Raising a lower bound one Pauli string at a time: one Si=Si bond and two Si–H σ bonds of disilene with its H3–Si1–Si2–H5 dihedral at 110°

Disilene (H₄Si₂, SMILES [SiH2]=[SiH2], with its heavy atoms numbered from the left), turned about its Si1–Si2 bond so that the dihedral H3–Si1–Si2–H5 is 110° (from 180°). Bond lengths in Å: Si1–Si2 2.20; Si1–H4, Si2–H5 1.47. We keep 8 electrons in 8 delocalized RHF/def2-SVP orbitals, named by their main parts, and freeze the other 24. Filled in the mean field: 1 = σ(Si1–Si2) + σ(Si1–H4) + σ(Si2–H5), 2 = σ(Si1–H4) − σ(Si2–H5) − π(Si1–Si2), 3 = σ(Si1–Si2) − σ(Si1–H4) − σ(Si2–H5), 4 = π(Si1–Si2). Empty: 5 = π*(Si1–Si2), 6 = σ*(Si1–Si2), 7 = σ*(Si1–H4) + σ*(Si2–H5), 8 = σ*(Si1–H4) − σ*(Si2–H5).

We keep only the states in which each of the orbital pairs (1, 6), (2, 8), (3, 7) and (4, 5) holds one up and one down electron. Each electron is then a qubit, which is 0 in the first orbital of its pair and 1 in the second. Qubits 1, 2, 3 and 4 are the pairs' up electrons, and 5, 6, 7 and 8 their down electrons. Leaving out states can only raise the energy, so a lower bound for these qubits is not one for the whole active space. In Pauli strings, with rounded coefficients in millihartree and without its constant or any very small terms, H is defined as the average of this sum and its image under the exchange of qubits 1 ↔ 5, 2 ↔ 6, 3 ↔ 7 and 4 ↔ 8:
−651 Z1 + 13 X2 − 721 Z2 − 24 X3 − 492 Z3 − 82 Z4 − 6 Z1X2 − 30 Z1Z2 + 10 Z1X3 − 19 Z1Z3 + 35 X1X4 − 6 Y1Y4 − 8 Z1Z4 + 46 X1X5 + 7 Z1Z5 − 14 Z1X6 + 9 Z1Z6 + 16 Z1X7 + 2 Z1Z7 + 58 X1X8 + 3 Z1Z8 + 71 X2X3 + 4 X2Z3 + 72 Y2Y3 + 7 Z2X3 − 78 Z2Z3 + 5 X2Z4 + 48 X2X6 − 5 X2Z6 + 10 Z2Z6 − 82 X2X7 + 12 X2Z7 + 23 Z2X7 − 9 X2Z8 − 11 X3Z4 − 4 Z3Z4 + 53 X3X7 − 21 X3Z7 + 8 Z3Z7 + 3 Z3Z8 + 76 X4X8 + 4 Z4Z8

E₀ is the lowest eigenvalue of this H. Its energy is linear in the moments, the expectation values of Pauli strings. As H is real, we can take the state to be real, so that strings with an odd number of Y's have moment zero. We also average the state over the exchange, so that a string and its image have the same moment. Minimizing ⟨H⟩ over all values of the moments that meet a chosen set of necessary conditions is a semidefinite program, and gives a lower bound (the moment or sum-of-squares hierarchy, or bootstrap).

The conditions that we impose are:
- Box bounds: every moment is within ±1.
- The square O†O has ⟨O†O⟩ ≥ 0 for every real combination O of the operators in a chosen basis, so that their moment matrix ⟨A†B⟩ is positive semidefinite. The basis can hold 1 and any string on one or two qubits, times i if it has an odd number of Y's. Products follow from X² = Y² = Z² = 1, XY = iZ, YZ = iX and ZX = iY. A moment enters the program when it first appears in H or in a condition, so a larger basis can bring new unknowns. So we test a candidate on the known part of its matrix, leaving out the operators whose products with it are new moments.

This H is small enough to diagonalize, so we do that first. To make a trial state, we take the main kets of the exact lowest state, and optimize and round their amplitudes. This trial state, which we don't normalize, gives an upper bound. Its kets give the qubits in order, with Z = 1 on 0 and Z = −1 on 1.
ψ = 500|00000000⟩ − 182|00010001⟩ − 25|00100010⟩ + 17|00100100⟩ + 17|01000010⟩ − 16|10001000⟩ − 16|01000100⟩ − 14|00011000⟩ − 14|10000001⟩ + 9|00110011⟩ + 7|10011001⟩ + 6|01010101⟩ − 6|00110101⟩ − 6|01010011⟩ − 4|10010000⟩ − 4|00001001⟩ − 3|01100000⟩ − 3|00000110⟩ + 2|00110001⟩ + 2|00010011⟩ + |10101010⟩ + |00111010⟩ + |01100110⟩ + |01110001⟩ + |10100011⟩ + |00010111⟩
Its energy is U ≈ −2077.089, and its correlation energy, counted from its first ket, is 38. By the gap we mean U minus the lower bound, and by a gain or loss a rise or fall of the lower bound. We also use E₀ to judge our progress and decide when to stop.

We start with these operators in the basis:
Basis: 1, Z1, Z2, Z3, Z4, Z5, Z6, Z7, Z8, X1X4, X1X5, X1X8, X2X3, Y2Y3, Z2Z3, X2X6, X2X7, X3X6, X3X7, X4X5, X4X8, X5X8, X6X7, Y6Y7, Z6Z7
The bound is then −2263.5.

At each step we look for single operators or small groups that would rule out the current minimizer, and shortlist them, mainly by cheap estimates that use ψ. We try each candidate by solving again, and keep the one that raises the bound most per operator. Those that we show or work through are picked afterwards: the winner, and a sample that favours large gains and violations. Choices are made before rounding, and ties or very near ties are broken arbitrarily. Gains, losses and computed bounds follow from the rounded gaps, so a very small gain or loss shows as zero. Moments, matrix entries, weights and other diagnostics are each rounded from unrounded values, so they can disagree in the last digits, or show as zero when small. Numbers are computed in floating point unless they are called proved. Proved bounds are rounded outwards, and the windows between them come from the printed numbers, as do percentages. By the minimizer we mean the optimal moments, taken near their analytic centre if they aren't unique.

The dual solution is a certificate: it writes ⟨H⟩ as the bound plus nonnegative terms, such as weighted squares. A term's slack is its value in ψ, so the slacks add up to the gap and show where the bound, or ψ, falls short. In a tight certificate, an operator's square can therefore have a large weight only if the operator nearly annihilates ψ. A certificate's split into squares isn't unique, so squares that we quote in different places can come from different splits. In tables, O combines the new operators, and perhaps some already in the basis, so that its square has a negative average at the minimizer.

Step 1. The gap is 186.4. We try 29 candidates, and show 10.
Terms with most slack, taking at most one from each block: 24(1 − ⟨X3⟩) has 24; 23(1 + ⟨Z2X7⟩) has 23; 21(1 − ⟨X3Z7⟩) has 21.
The off-diagonal moments that lower the minimizer's energy most, relative to ψ, are ⟨X3⟩ = 1 (0.00 in ψ; coefficient −24 in ⟨H⟩, counting every term with this moment), ⟨Z2X7⟩ = −1 (0.00 in ψ; coefficient 23 in ⟨H⟩), ⟨X3Z7⟩ = 1 (0.00 in ψ; coefficient −21 in ⟨H⟩) and ⟨Z1X7⟩ = −1 (0.00 in ψ; coefficient 16 in ⟨H⟩).
add | O | ⟨O†O⟩ | in ψ | gain
X2 | X2 − Z5 + 0.6 Z3 + 0.6 | −3.4 | 1.1 | 86.7
X3 | Z1 + X3 − 0.6 Z7 − 0.6 | −3.4 | 1.1 | 114.5
iY3 | iY3 − Z3 + Z2Z3 | −3.0 | 1.0 | 49.7
X6 | Z1 − X6 − 0.6 Z7 − 0.6 | −3.4 | 1.1 | 86.7
X7 | Z5 + X7 − 0.6 Z3 − 0.6 | −3.4 | 1.1 | 114.5
Z1X2 | Z1 + Z1X2 − 1 | −3.0 | 1.0 | 38.1
Z2X7 | Z2 − Z2X7 − 1 | −3.0 | 1.0 | 72.8
iZ4Y6, Z4Z6 | iZ4Y6 − 0.9 Z6 + 0.9 Z4Z6 | −2.2 | 1.4 | 20.8
Z5X6 | Z5 + Z5X6 − 1 | −3.0 | 1.0 | 38.1
Z5X7 | Z5 − Z5X7 − 1 | −3.0 | 1.0 | 47.1
We keep X3. The new certificate has X3 in the square of Z6 − 0.91 Z7 + 0.52 X3 − 1.08 + …, with weight 22.

Step 2. The gap is 71.9. We try 29 candidates, and show 7.
Terms with most slack: 14(1 − ⟨Z1X6⟩) has 14; 12(1 + ⟨X2Z7⟩) has 12.
(a) The minimizer has ⟨Z1X6⟩ = 1 (0.00 in ψ; coefficient −14 in ⟨H⟩), ⟨X2Z3⟩ = −1 (0.00 in ψ; coefficient 4 in ⟨H⟩) and ⟨Z1Z7⟩ = 0.99. For O = Z1 − X6 − Z7,
⟨O†O⟩ = 3 − 2⟨Z1X6⟩ − 2⟨Z1Z7⟩ + 2⟨X2Z3⟩ = 3.00 − 2.00 − 1.98 − 2.00 = −2.98, against 1.0 in ψ.
Adding X6 would bring in 8 new moments, and constrain ⟨Z1X6⟩, ⟨X2Z7⟩, ⟨X2Z8⟩, ⟨Z1X2⟩ and 3 more, whose box-bound terms have slack 14 + 12 + 9 + 6 + 14 = 55. It gains 52.2.
(b) The minimizer has ⟨X2Z7⟩ = −1 (0.00 in ψ; coefficient 12 in ⟨H⟩), ⟨X2Z6⟩ = 1 (0.00 in ψ; coefficient −5 in ⟨H⟩) and ⟨Z2Z3⟩ = 0.99. For O = X2Z6 + Z6Z7 − 1,
⟨O†O⟩ = 3 + 2⟨X2Z7⟩ − 2⟨X2Z6⟩ − 2⟨Z2Z3⟩ = 3.00 − 2.00 − 2.00 − 1.98 = −2.98, against 1.0 in ψ.
Adding X2Z6 would bring in 13 new moments, and constrain ⟨X2Z7⟩ and ⟨X2Z6⟩, whose box-bound terms have slack 12 + 5 = 17. It gains 16.5.
Gains from other candidates: X2 → 52.2; iY3 and X3Z5 → 44.9; Z1X3 → 19.9; X2Z3, X2Z6 and Z3Z6 → 21.7; iY2Z7 → 11.7.
We keep X6.

Step 3. The gap is 19.68. We try 30 candidates, and show 11.
(a) The minimizer has ⟨X3X4X8⟩ = 0.66 (0.01 in ψ; coefficient 0 in ⟨H⟩) and ⟨Z2Z3⟩ = 0.99. For O = X3 + 0.8 iZ2Y3 − 0.6 X4X8,
⟨O†O⟩ = 2 − 1.6⟨Z2Z3⟩ − 1.2⟨X3X4X8⟩ = 2.00 − 1.58 − 0.79 = −0.37, against 0.41 in ψ.
Adding iZ2Y3 gains 8.30.
(b) The minimizer has ⟨X3Z4⟩ = 0.63 (0.00 in ψ; coefficient −11 in ⟨H⟩) and ⟨Z3⟩ = 0.99. For O = X3 + 0.7 iY3 − 0.5 Z4 − 0.5 X4X8,
⟨O†O⟩ = 1.99 − 1.4⟨Z3⟩ − ⟨X3Z4⟩ − ⟨X3X4X8⟩ = 1.99 − 1.39 − 0.63 − 0.66 = −0.69, against 0.59 in ψ.
Adding iY3 gains 8.40.
Gains from other candidates: X7, iY1X8 and iY4X8 → 12.83; iZ1Y3 → 7.62; iY1X4 → 6.10; Y1Y4 → 5.73; iY1X8 and iY4X8 → 11.96; iY3Z5 → 7.66; iY3Z7 → 8.35; iX4Y5 and iX4Y8 → 9.89; X6Z8 → 5.75.
We keep iY3. To see why iY3 and X3 go together, note that iY3|00000000⟩ = −X3|00000000⟩. So this ket of ψ is annihilated by iY3 + X3. Its square averages to 0.015 in ψ, against 1.0 for iY3 alone. The new certificate has iY3 in the square of X3 + 0.99 iY3 − 0.64 Z3 + 0.33 Z6 + …, with weight 34.

Step 4. The gap is 11.28. We try 30 candidates, and show 9.
Terms with most slack: 6.0(1 − ⟨Y1Y4⟩) has 5.8; the square of Z4 + Z1 − 0.58 Z3 − 1.36 + … with weight 10 has 3.7.
Off the diagonal, the energy is lowered most by ⟨Y1Y4⟩ = 1 (0.03 in ψ; coefficient −6 in ⟨H⟩), ⟨X2Z8⟩ = 0.59 (0.00 in ψ; coefficient −9 in ⟨H⟩), ⟨X4X8⟩ = −0.663 (−0.641 in ψ; coefficient 76 in ⟨H⟩) and ⟨Z1X6⟩ = 0.08 (0.00 in ψ; coefficient −14 in ⟨H⟩).
The minimizer has ⟨X2Z8⟩ = 0.59 (0.00 in ψ; coefficient −9 in ⟨H⟩) and ⟨Z1Z2⟩ = 1.00. For O = Z2 − 0.9 Z1 − 0.5 iY2Z8,
⟨O†O⟩ = 2.06 − 1.8⟨Z1Z2⟩ − ⟨X2Z8⟩ = 2.06 − 1.80 − 0.59 = −0.33, against 0.27 in ψ.
Adding iY2Z8 would bring in 7 new moments. It gains 2.24.
Other candidates:
add | O | ⟨O†O⟩ | in ψ | gain
iY5X8 | iY5X8 + 0.7 Z8 + 0.7 X5X8 | −0.81 | 0.54 | 6.48
iY1X4 | Z4 + iY1X4 − 0.6 Z8 + 0.6 X1X4 | −1.6 | 0.28 | 6.48
Y1Y4 | Z1 + Y1Y4 − 1.4 | −1.6 | 1.1 | 6.09
iZ2Y3 | iY3 − iZ2Y3 + 0.3 X2X6 − 0.2 X1X5 + 0.2 X4X8 + 0.1 Z4 | −0.017 | 0.19 | 0.21
iZ3Y6 | X6 + 0.8 iZ3Y6 − 0.5 X4X8 − 0.4 Z4 | −0.63 | 0.46 | 3.60
iX5Y8 | Z5 − 0.7 Z1 + 0.7 iX5Y8 | −0.82 | 0.54 | 6.29
Y5Y8 | Z5 + Y5Y8 − 1.4 | −1.6 | 1.1 | 6.09
iY6Z7 | X6 + 0.8 iY6Z7 − 0.5 Z4 − 0.5 X4X8 | −0.65 | 0.56 | 3.64
We keep iY5X8. Note that iY5X8|00000000⟩ = −X5X8|00000000⟩. So this ket of ψ is annihilated by iY5X8 + X5X8. Its square averages to 0.007 in ψ, against 1.0 for iY5X8 alone. The new certificate has iY5X8 in the square of Z5 − 0.87 X5X8 − 0.81 iY5X8 − 0.11 Z8 − 0.9 + …, with weight 33, and its cross terms with iY5X8 supply all of the coefficient −6 of ⟨Y1Y4⟩ in ⟨H⟩.

If a square averages to −v at the minimizer, forcing it up to zero should raise the bound by about kv²/2, where k is its stiffness. A new operator often gains more than that, since it allows other squares too. One extra solve gives the stiffness of every square: 1/k = gᵀ(∇²Φ)⁻¹g, where g is the gradient of that average with respect to the independent moments, and Φ = −μ Σ log det is the interior-point solver's barrier, summed over the blocks and scalar inequalities, at the central path's point with μ = gap/200. These estimates can be a poor guide, so we leave them out at steps where box bounds account for much of the gap, and out of a step's table, or its set of worked examples, if that has an estimate far above the gap.

Step 5. The gap is 4.80. We try 29 candidates, and show 6.
The minimizer has ⟨X1X2X5X6⟩ = 0.69 (0.00 in ψ; coefficient 0 in ⟨H⟩) and ⟨Z1⟩ = 0.99. For O = X1X5 + 0.8 iY1X5 − 0.6 X2X6,
⟨O†O⟩ = 2 − 1.6⟨Z1⟩ − 1.2⟨X1X2X5X6⟩ = 2.00 − 1.58 − 0.83 = −0.41, against 0.40 in ψ.
Adding iY1X5 would bring in the new moments ⟨Y1Y5⟩ and ⟨Y1Y3X5⟩, and give the enlarged matrix the lowest eigenvalue −0.35, whose eigenvector's square has stiffness 2.4, which suggests a gain of 0.15. It gains 0.50.
Other candidates:
add | lowest eigenvector of the enlarged matrix | eigenvalue −v | eigenvector's square in ψ | k | kv²/2 | gain
iY6 | 0.7 X6 + 0.5 iY6 − 0.3 Z4 − 0.2 X4X8 + … | −0.34 | 0.26 | 21 | 1.2 | 3.40
iY2X6 | 0.7 X2X6 + 0.5 iY2X6 − 0.4 X1X5 + 0.2 X4X8 + … | −0.40 | 0.30 | 2.7 | 0.22 | 0.32
X2Z8 | 0.5 X2Z8 − 0.3 X4X8 + 0.3 X6 − 0.7 + … | −0.28 | 0.38 | 17 | 0.67 | 1.98
iX5Y8 | 0.6 X4X5 + 0.4 iX5Y8 + 0.3 X5X8 − 0.3 iY5X8 + … | −0.15 | 0.27 | 2.8 | 0.03 | 0.16
iY6Z7 | 0.7 X6 + 0.5 iY6Z7 − 0.3 Z4 − 0.2 X4X8 + … | −0.33 | 0.27 | 22 | 1.2 | 3.13
We keep iY6. Note that iY6|00000000⟩ = −X6|00000000⟩. So this ket of ψ is annihilated by iY6 + X6. Its square averages to 0.009 in ψ, against 1.0 for iY6 alone. The new certificate has iY6 in the square of Z6 − 0.73 X6 − 0.73 iY6 + 0.08 X3X6 − 1.07 + …, with weight 51, and its cross terms with iY6 supply 6.1 of the coefficient 23 of ⟨Z2X7⟩ in ⟨H⟩.

Step 6. The gap is 1.399. We try 29 candidates, and show 8.
(a) The minimizer has ⟨X3X4X8⟩ = 0.089 (0.01 in ψ; coefficient 0 in ⟨H⟩), ⟨Z3⟩ = 0.9909 and ⟨X3X7⟩ = −0.114. For O = X3 + iY3 + 0.1 X7 − 0.1 X4X8,
⟨O†O⟩ = 2.02 − 2⟨Z3⟩ + 0.2⟨X3X7⟩ − 0.22⟨X3X4X8⟩ = 2.0200 − 1.9818 − 0.0228 − 0.0196 = −0.0042, against 0.013 in ψ.
Adding X7 would give eigenvalue −0.0084 and stiffness 18000, so we expect 0.64. It gains 0.776.
(b) The minimizer has ⟨X1X2X5X6⟩ = 0.45 (0.00 in ψ; coefficient 0 in ⟨H⟩) and ⟨Z1⟩ = 1.00. For O = X1X5 + 0.9 iX1Y5 − 0.4 X2X6,
⟨O†O⟩ = 1.97 − 1.8⟨Z1⟩ − 0.8⟨X1X2X5X6⟩ = 1.970 − 1.800 − 0.360 = −0.190, against 0.17 in ψ.
Adding iX1Y5 would bring in the new moments ⟨Y1Y5⟩, ⟨X1Y3Y5⟩ and ⟨Y1Y2X5⟩, and give eigenvalue −0.35 and stiffness 1.3, so we expect 0.080. It gains 0.194.
Gains from other candidates: X2 and Z1X2 → 0.270; iY1X5 → 0.194; iZ1Y6 → 0.027; X2Z5 and X2Z6 → 0.195; X2Z6 → 0.144; Z2X7 → 0.094.
We keep X7. The new certificate has X7 in the square of X3 + 0.99 iY3 − 0.13 Z3 + 0.1 X7 + …, with weight 257, and its cross terms with X7 supply 52 of the coefficient 53 of ⟨X3X7⟩ in ⟨H⟩.

Step 7. The gap is 0.623. We try 29 candidates, and show 9.
Terms with most slack: the square of iY6 + 0.97 X6 + 0.55 iY3 + 0.48 X3 + … with weight 16 has 0.30.
Off the diagonal, the energy is lowered most by ⟨X2Z8⟩ = 0.04 (0.00 in ψ; coefficient −9 in ⟨H⟩), ⟨X2X7⟩ = 0.073 (0.068 in ψ; coefficient −82 in ⟨H⟩), ⟨X2X6⟩ = −0.072 (−0.065 in ψ; coefficient 48 in ⟨H⟩) and ⟨X2X3⟩ = −0.0206 (−0.0173 in ψ; coefficient 71 in ⟨H⟩).
add | eigenvector | −v | in ψ | k | kv²/2 | gain
X2 | 0.7 iY6 + 0.7 X6 + 0.1 iY3 + 0.05 X2 + … | −0.0029 | 0.0047 | 43000 | 0.18 | 0.201
X2, Z1X7, iY2Z3 | 0.5 X7 − 0.5 Z1X7 − 0.4 X2 − 0.4 iY2Z3 + … | −0.032 | 0.0048 | 430 | 0.22 | 0.320
iY7 | 0.6 X6 + 0.6 iY6 + 0.4 X7 + 0.4 iY7 + … | −0.0019 | 0.0026 | 110000 | 0.20 | 0.154
Z1X2, X2Z6, X2Z8 | 0.6 X6 + 0.6 iY6 − 0.4 Z1X2 + 0.3 X2Z8 + … | −0.055 | 0.033 | 6.0 | 0.009 | 0.228
iX1Y5 | 0.7 X1X5 + 0.5 iX1Y5 − 0.3 X2X6 − 0.2 X3X7 + … | −0.36 | 0.30 | 2.2 | 0.14 | 0.189
iY1X5 | 0.7 X1X5 + 0.5 iY1X5 − 0.3 X2X6 − 0.2 X3X7 + … | −0.36 | 0.30 | 2.2 | 0.14 | 0.189
iX2Y7 | 0.6 X2X7 + 0.5 iX2Y7 + 0.4 X1X8 + 0.3 X1X5 + … | −0.28 | 0.25 | 2.6 | 0.10 | 0.094
X3Z5 | 0.6 X3Z5 + 0.5 iY6 + 0.5 X6 + 0.3 iY3 + … | −0.033 | 0.0047 | 220 | 0.12 | 0.084
Z5Z6 | 0.7 Z5Z6 − 0.5 Z7 + 0.2 Z5 − 0.5 + … | −0.0083 | 0.031 | 2000 | 0.069 | 0.206
We keep Z5Z6.

Step 8. The gap is 0.417. We try 29 candidates, and show 8.
Terms with most slack: the square of iY6 + 0.95 X6 + 0.8 iY3 + 0.74 X3 + … with weight 21 has 0.26.
Off the diagonal, the energy is lowered most by ⟨X2Z8⟩ = 0.04 (0.00 in ψ; coefficient −9 in ⟨H⟩), ⟨X2X6⟩ = −0.071 (−0.065 in ψ; coefficient 48 in ⟨H⟩), ⟨X4X8⟩ = −0.6434 (−0.6411 in ψ; coefficient 76 in ⟨H⟩) and ⟨X2X7⟩ = 0.0703 (0.0683 in ψ; coefficient −82 in ⟨H⟩).
add | eigenvector | −v | in ψ | k | kv²/2 | gain
X2 | 0.7 iY6 + 0.7 X6 + 0.1 iY3 + 0.05 X2 + … | −0.0028 | 0.0039 | 74000 | 0.29 | 0.190
X2, Z1X2 | 0.5 X6 + 0.5 iY6 + 0.5 Z1X2 − 0.4 X2 + … | −0.0071 | 0.0015 | 130 | 0.003 | 0.192
iY7 | 0.6 Z5Z6 + 0.4 X7 + 0.4 iY7 + 0.3 X6 + … | −0.0039 | 0.0016 | 55 | <0.001 | 0.164
Y1Y4 | 0.5 X1X4 + 0.5 Z4 + 0.4 Y1Y4 − 0.3 X4X8 + … | −0.0066 | 0.00059 | 1400 | 0.030 | 0.028
iX1Y5 | 0.7 X1X5 + 0.6 iX1Y5 − 0.4 X3X7 − 0.1 X3X6 + … | −0.20 | 0.18 | 0.19 | 0.004 | 0.083
iY2X7 | 0.6 X2X7 + 0.5 iY2X7 + 0.3 X1X8 − 0.3 X4X5 + … | −0.26 | 0.21 | 0.79 | 0.027 | 0.056
iX3Y6 | 0.6 X3X6 + 0.5 iX3Y6 + 0.3 X4X5 − 0.3 X1X8 + … | −0.26 | 0.21 | 0.79 | 0.027 | 0.053
iY3X7 | 0.7 X3X7 + 0.6 iY3X7 − 0.3 X1X5 − 0.2 X1X8 + … | −0.23 | 0.18 | 0.81 | 0.021 | 0.056
We keep X2. The new certificate has X2 in the square of X6 + iY6 − 0.36 Z6 + 0.07 X2 + …, with weight 249, and its cross terms with X2 supply 33 of the coefficient 48 of ⟨X2X6⟩ in ⟨H⟩.

Step 9. The gap is 0.227. We try 29 candidates, and show 8.
Terms with most slack: the square of iY6 + 0.95 X6 + 0.81 iY3 + 0.75 X3 + … with weight 91 has 0.08.
add | eigenvector | −v | in ψ | k | kv²/2 | gain
iZ1Y3, Z3X7 | 0.6 iZ1Y3 + 0.5 X7 − 0.5 Z3X7 − 0.3 iY3 + … | −0.027 | 0.0038 | 180 | 0.066 | 0.049
iX1Y8 | 0.7 X1X8 + 0.4 iX1Y8 + 0.4 X1X4 + 0.3 X2X7 + … | −0.25 | 0.23 | 0.33 | 0.010 | 0.080
iY1X8 | 0.7 X1X8 + 0.5 iY1X8 + 0.3 X2X7 − 0.2 X3X7 + … | −0.26 | 0.23 | 0.25 | 0.008 | 0.081
iY2X7 | 0.6 X2X7 + 0.5 iY2X7 + 0.4 X1X8 − 0.2 X4X5 + … | −0.27 | 0.20 | 0.55 | 0.020 | 0.062
iX3Y6 | 0.6 X3X6 + 0.5 iX3Y6 + 0.4 X4X5 − 0.2 X1X8 + … | −0.27 | 0.20 | 0.55 | 0.020 | 0.060
iX3Y7 | 0.7 X3X7 + 0.5 iX3Y7 − 0.2 X1X8 − 0.2 X4X5 + … | −0.34 | 0.25 | 0.30 | 0.017 | 0.064
iY3X7 | 0.7 X3X7 + 0.5 iY3X7 − 0.2 X4X5 − 0.2 X1X8 + … | −0.34 | 0.25 | 0.30 | 0.017 | 0.064
iX4Y5 | 0.7 X4X5 + 0.5 iX4Y5 + 0.3 X3X6 − 0.2 X3X7 + … | −0.26 | 0.24 | 0.24 | 0.008 | 0.081
We keep iY1X8. Note that iY1X8|00000000⟩ = −X1X8|00000000⟩. So this ket of ψ is annihilated by iY1X8 + X1X8. Its square averages to 0.007 in ψ, against 1.0 for iY1X8 alone. The new certificate has iY1X8 in the square of X1X8 + 0.97 iY1X8 − 0.28 Z1 + 0.28 + …, with weight 35.

Step 10. The gap is 0.146. We try 29 candidates, and show 7.
Terms with most slack: the square of iY3 + iY6 + 0.94 X3 + 0.93 X6 + … with weight 100 has 0.068.
add | eigenvector | −v | in ψ | k | kv²/2 | gain
X2Z4, iY2Z4 | 0.5 iY3 + 0.5 X3 − 0.5 iY2Z4 − 0.5 X2Z4 + … | −0.014 | 0.0047 | 64 | 0.006 | 0.025
iX3Y7 | 0.7 X3X7 + 0.6 iX3Y7 − 0.2 X1X5 − 0.2 X4X8 + … | −0.17 | 0.17 | 0.50 | 0.007 | 0.028
iY3X7 | 0.7 X3X7 + 0.6 iY3X7 − 0.2 X1X5 − 0.2 X4X8 + … | −0.17 | 0.17 | 0.50 | 0.007 | 0.028
X3Z8, iY3Z8, X7Z8 | 0.5 X3Z8 − 0.5 X3 − 0.4 X7 + 0.4 X7Z8 + … | −0.16 | 0.10 | 0.53 | 0.007 | 0.042
Z4X7 | 0.6 X3 + 0.6 iY3 − 0.4 Z4X7 + 0.3 X7 + … | −0.090 | 0.061 | 1.6 | 0.006 | 0.025
iX4Y8 | 0.6 iX4Y8 + 0.5 X4X8 + 0.5 Z8 − 0.3 X3X7 + … | −0.16 | 0.15 | 0.57 | 0.007 | 0.042
iY4X8 | 0.6 iY4X8 + 0.5 X4X8 + 0.5 Z4 − 0.3 X3X7 + … | −0.16 | 0.15 | 0.57 | 0.007 | 0.042
We keep iX4Y8. Note that iX4Y8|00000000⟩ = −X4X8|00000000⟩. So this ket of ψ is annihilated by iX4Y8 + X4X8. Its square averages to 0.47 in ψ, against 1.0 for iX4Y8 alone. The new certificate has iX4Y8 in the square of iX4Y8 + 0.75 Z8 + 0.68 X4X8 + 0.1 iY1X8 + …, with weight 42, and its cross terms with iX4Y8 supply 63 of the coefficient 76 of ⟨X4X8⟩ in ⟨H⟩.

With 10 operators added, the bound is −2077.193 and the gap is 0.104. We stop here, because little is left to gain in this way.

To see which of the first 9 choices still matter, we take each out of the final basis in turn:
operators | gain when added | loss if removed now
X3 | 114.5 | 3.20
X6 | 52.2 | 2.393
iY3 | 8.40 | 2.335
iY5X8 | 6.48 | 5.83
iY6 | 3.40 | 1.623
X7 | 0.776 | 0.409
Z5Z6 | 0.206 | 0.173
X2 | 0.190 | 0.129
iY1X8 | 0.081 | 0.044

The sum-of-squares certificate for the conditions that we chose, rounded to rational numbers and verified in exact arithmetic, proves E₀ ≥ −2077.194. These are some of its main squares:
weight | operator | slack
237 | X6 + 0.99 iY6 − 0.3 Z6 + 0.13 + … | 0.023
195 | X3 + iY3 + 0.21 X2X3 + 0.21 Y2Y3 + … | 0.028
144 | Z5 − 0.08 X4X5 − 0.07 X1X5 − 1.08 + … | 0.006
136 | Z1 − 0.07 X1X5 − 0.07 X1X8 − 0.99 + … | 0.005
66 | Z6 + 0.24 Y6Y7 + 0.23 X6X7 − 1.12 + … | 0.013
42 | Z2 − 0.17 X2X3 − 0.16 Y2Y3 − 1.12 + … | 0.003

With the trial state, we have proved −2077.194 ≤ E₀ ≤ −2077.088, a window of 0.106, or 0.28% of ψ's correlation energy. Our earlier diagonalization gave E₀ ≈ −2077.133, so the lower bound is off by 0.061 and the upper by 0.045.